A particle in a dodecomino

A · B C ·
D · E F G
H I J K L

A to L are unit squares. Bound the lowest eigenvalue λ of the continuum −∇² in the lettered region, with ψ = 0 on its walls. Is the five-point finite-difference eigenvalue a bound here?

Bounds are rounded outwards (lower ones down, upper ones up). Gaps and percentages come from the printed bounds.

Enlarging the region lowers λ, so the enclosing 5×3 box gives λ ≥ π²(1/25 + 1/9) ≥ 1.491. Rounding it into a disc of the same area 12 also lowers it (Faber–Krahn), so λ ≥ 2.4048²π/12 ≥ 1.514. Along a wall-to-wall chord of length ℓ, the kinetic energy is at least π²/ℓ² per unit probability. Summed over the axis-parallel chords through a point, 1/ℓ² is 1/25 + 1/9 = 34/225 in H, J and K; 1/9 + 1/9 = 2/9 in E and F; 1/25 + 1/4 = 29/100 in L; 1/9 + 1/4 = 13/36 in B, C and G; 1/25 + 1 = 26/25 in I; 1/9 + 1 = 10/9 in A and D. So λ ≥ 34π²/225 ≥ 1.491.

The inscribed 2×3 rectangle BCEFJK gives λ ≤ 13π²/36 ≤ 3.565. A better trial state mixes the normalized ground states of three rectangles, each extended by zero: u₁ on BCEFJK (2×3, level 3.565), u₂ on EFGJKL (3×2, level 3.565) and u₃ on HIJKL (5×1, level 10.27). Where they overlap, (∫uᵢuⱼ, ∫∇uᵢ·∇uⱼ) is (0.656, 1.44) for u₁u₂; (0.264, 0.394) for u₁u₃; (0.439, 1.26) for u₂u₃. These are rounded to the safe side, and ψ = 10u₁ + 10u₂ + u₃ has ∫ψ² ≥ 346.26 and ∫|∇ψ|² ≤ 1044.35, so λ ≤ 3.017.

Hersch's method gives each shared edge its own number p, and adds p∫ψ² over that edge to the energy on one side and −p∫ψ² on the other, which changes nothing in total. Each square then separates into intervals with these Robin coefficients at their ends (∞ at walls), and λ is at least the lowest square's level. The table gives each interval's two coefficients and its ground state, with rounded constants and coordinates measured within the square, and adds up the exact levels, each rounded down.

square | x ends: ground state | y ends: ground state | level ≥
A | (∞, ∞): sin(πx) | (−2.72, ∞): sinh(2.70(1−y)) | 9.869 − 7.265 = 2.604
B | (∞, −0.38): sin(1.28x) | (−0.67, ∞): sin(0.963(1−y)) | 1.645 + 0.927 = 2.572
C | (0.38, ∞): sin(1.78(1−x)) | (−1.19, ∞): sinh(0.769(1−y)) | 3.171 − 0.593 = 2.578
D | (∞, ∞): sin(πx) | (−2.7, 2.72): sinh(2.70(1−y) + 2.8) | 9.869 − 7.290 = 2.579
E | (∞, −0.34): sin(1.32x) | (0.25, 0.67): cos(0.906y − 0.27) | 1.738 + 0.820 = 2.558
F | (0.34, 1.19): cos(1.11x − 0.30) | (0.41, 1.19): cos(1.15y − 0.34) | 1.241 + 1.315 = 2.556
G | (−1.19, ∞): sinh(0.769(1−x)) | (0.38, ∞): sin(1.78(1−y)) | −0.593 + 3.171 = 2.578
H | (∞, −1.9): sinh(1.80x) | (∞, 2.7): sin(2.41y) | −3.236 + 5.819 = 2.583
I | (1.9, −2.69): cosh(2.69x + 0.88) | (∞, ∞): sin(πy) | −7.259 + 9.869 = 2.610
J | (2.69, −0.42): sin(0.798x + 0.29) | (∞, −0.25): sin(1.39y) | 0.636 + 1.941 = 2.577
K | (0.42, 0.67): cos(0.993x − 0.40) | (∞, −0.41): sin(1.26y) | 0.986 + 1.575 = 2.561
L | (−0.67, ∞): sin(0.963(1−x)) | (∞, −0.38): sin(1.28y) | 0.927 + 1.645 = 2.572

Hence λ ≥ 2.556, set by F. Subdividing tightens this. Each row below uses the optimal p on its grid for the lower bound, and Rayleigh–Ritz with piecewise biquadratic functions for the upper one. Graded parts grow as 1:3:5:… from both ends.

parts per side | numbers p | functions | lower | upper | gap/upper | time
1 | 14 | 29 | 2.564 | 2.720 | 5.7% | 6 ms
2 equal | 76 | 153 | 2.617 | 2.698 | 3.0% | 10 ms
4 equal | 344 | 689 | 2.652 | 2.691 | 1.4% | 30 ms
8 equal | 1456 | 2913 | 2.671 | 2.688 | 0.63% | 0.1 s
8 graded | 1456 | 2913 | 2.6777 | 2.6863 | 0.32% | 0.1 s
16 graded | 5984 | 11969 | 2.6835 | 2.6860 | 0.093% | 0.5 s

The certificate's 2.556 closes 89% of the gap between Faber–Krahn's 1.514 and the upper bound 2.6860.

On a box, the five-point Laplacian always underestimates λ. On this region it gives, in floating point:

spacing | inner points | eigenvalue | verdict
1/2 | 29 | 2.7104 | too high
1/3 | 79 | 2.7141 | too high
1/4 | 153 | 2.7103 | too high
1/6 | 373 | 2.7033 | too high
1/8 | 689 | 2.6990 | too high
1/12 | 1609 | 2.6943 | too high
1/16 | 2913 | 2.6919 | too high
1/24 | 6673 | 2.6896 | too high

So it is not a lower bound here.